The magnetization curve of a spin-(1, 3/2, ½, 1) Heisenberg strip with four sites, one square and one pendant spin per cell

Each cell n ∈ ℤ has spins aₙ, bₙ, cₙ and dₙ of lengths 1, 3/2, ½ and 1 (ħ = 1), and

H = H₀ − h Sᶻ_total, with H₀ = Σₙ [0.5 (aₙ·bₙ + aₙ·cₙ) + cₙ·dₙ + cₙ·cₙ₊₁ + dₙ·aₙ₊₁].

Bound M, the ground state's Sᶻ per cell, for h ≥ 0.

Bounds on energies, M and h are rounded outwards (lower ones down, upper ones up). Widths come from the printed bounds.

Let e(h) be the ground-state energy per cell. At h = 2.4, the translates of

K = 0.5 a₂·b₂ + 0.5 a₂·c₂ + c₁·d₁ + c₁·c₂ + d₁·a₂ − 2.4 aᶻ₂ − 2.4 bᶻ₂ − 1.5 cᶻ₁ − 0.9 cᶻ₂ − 2.4 dᶻ₁

add up to H. The lowest sectors of K begin at −7.357 for total Sᶻ = 3/2 (23 states), −8.041 for 5/2 (13), −7.872 for 7/2 (5) and −6.85 for 9/2 (1). So e(2.4) ≥ −8.041.

Below, L ≤ e comes in the same way from clusters of up to seven spins, with the best added operator that cancels between translates. These are separate certificates, which are not printed, and L(2.4) = −7.926 improves on the bound from K. A matrix-product state with ⟨H₀⟩ ≤ ε and magnetization m (both rounded safely) gives e ≤ U = ε − hm, rounded up. Reversing all spins shows that M ≥ 0 for h > 0. A ground state at h is a trial state at h′, so (h′ − h)M ≤ U(h) − L(h′), and the best h′ on each side gives the last column. A cluster certificate proves M = 4 for h > 3.980.

h | ε | m | U | L | proved M
0 | −3.6625 | 0 | −3.6625 | −3.808 | within ±1.32
0.4 | −3.4938 | 1.2323 | −3.9867 | −4.188 | 0.44 to 1.73
0.8 | −3.3409 | 1.5029 | −4.5432 | −4.779 | 0.91 to 1.89
1.2 | −3.1701 | 1.6722 | −5.1767 | −5.379 | 1.23 to 2.19
1.6 | −2.7487 | 1.9689 | −5.8989 | −6.055 | 1.42 to 2.54
2 | −1.9982 | 2.385 | −6.7682 | −6.928 | 1.78 to 2.90
2.4 | −1.2344 | 2.7331 | −7.7938 | −7.926 | 2.17 to 3.23
2.8 | −0.2615 | 3.1068 | −8.9605 | −9.085 | 2.58 to 3.58
3.2 | 0.8709 | 3.4861 | −10.2846 | −10.441 | 2.99 to 3.71
3.6 | 1.5899 | 3.6986 | −11.725 | −11.841 | 3.30 to 3.82
4 | 2.75 | 4 | −13.25 | −13.25 | 4

The trial magnetization rises at every step of this grid until it saturates.

At h = 2, the rows 1.6 and 2.4 give (−6.055 + 6.7682)/0.4 ≤ M ≤ (−6.7682 + 7.926)/0.4. That interval depends on the cluster (a run of sites in the order a₁, b₁, c₁, d₁, a₂, …) as follows.

best of up to three clusters of each length, by the sum of both L | L(1.6) | L(2.4) | M(2) | width, as a part of saturation | time
c₁…c₂ | −6.12 | −8.041 | 1.62 to 3.19 | 39% | 0.1 s
c₁…d₂ | −6.081 | −7.982 | 1.71 to 3.04 | 33% | 0.8 s
first table (up to 7 spins) | −6.055 | −7.926 | 1.78 to 2.90 | 28% | 9 s

The rounded table can't prove an exactly flat plateau, but it limits how wide one can be. A state of magnetization M has ⟨H₀⟩ ≥ L + hM for every row of the first table. To be a ground state it must lie at or below every trial energy, which is possible only between the fields listed here for chosen values of M.

M | ⟨H₀⟩ ≥ | lowest h | highest h
0 | −3.808 | 0 | (−3.4938 + 3.808)/1.2323 ≤ 0.26
1 | −3.788 | 0 | (−3.3409 + 3.788)/(1.5029 − 1) ≤ 0.89
2 | −2.855 | (−2.855 + 3.3409)/(2 − 1.5029) ≥ 0.97 | (−1.2344 + 2.855)/(2.7331 − 2) ≤ 2.22
3 | −0.685 | (−0.685 + 1.9982)/(3 − 2.385) ≥ 2.13 | (0.8709 + 0.685)/(3.4861 − 3) ≤ 3.21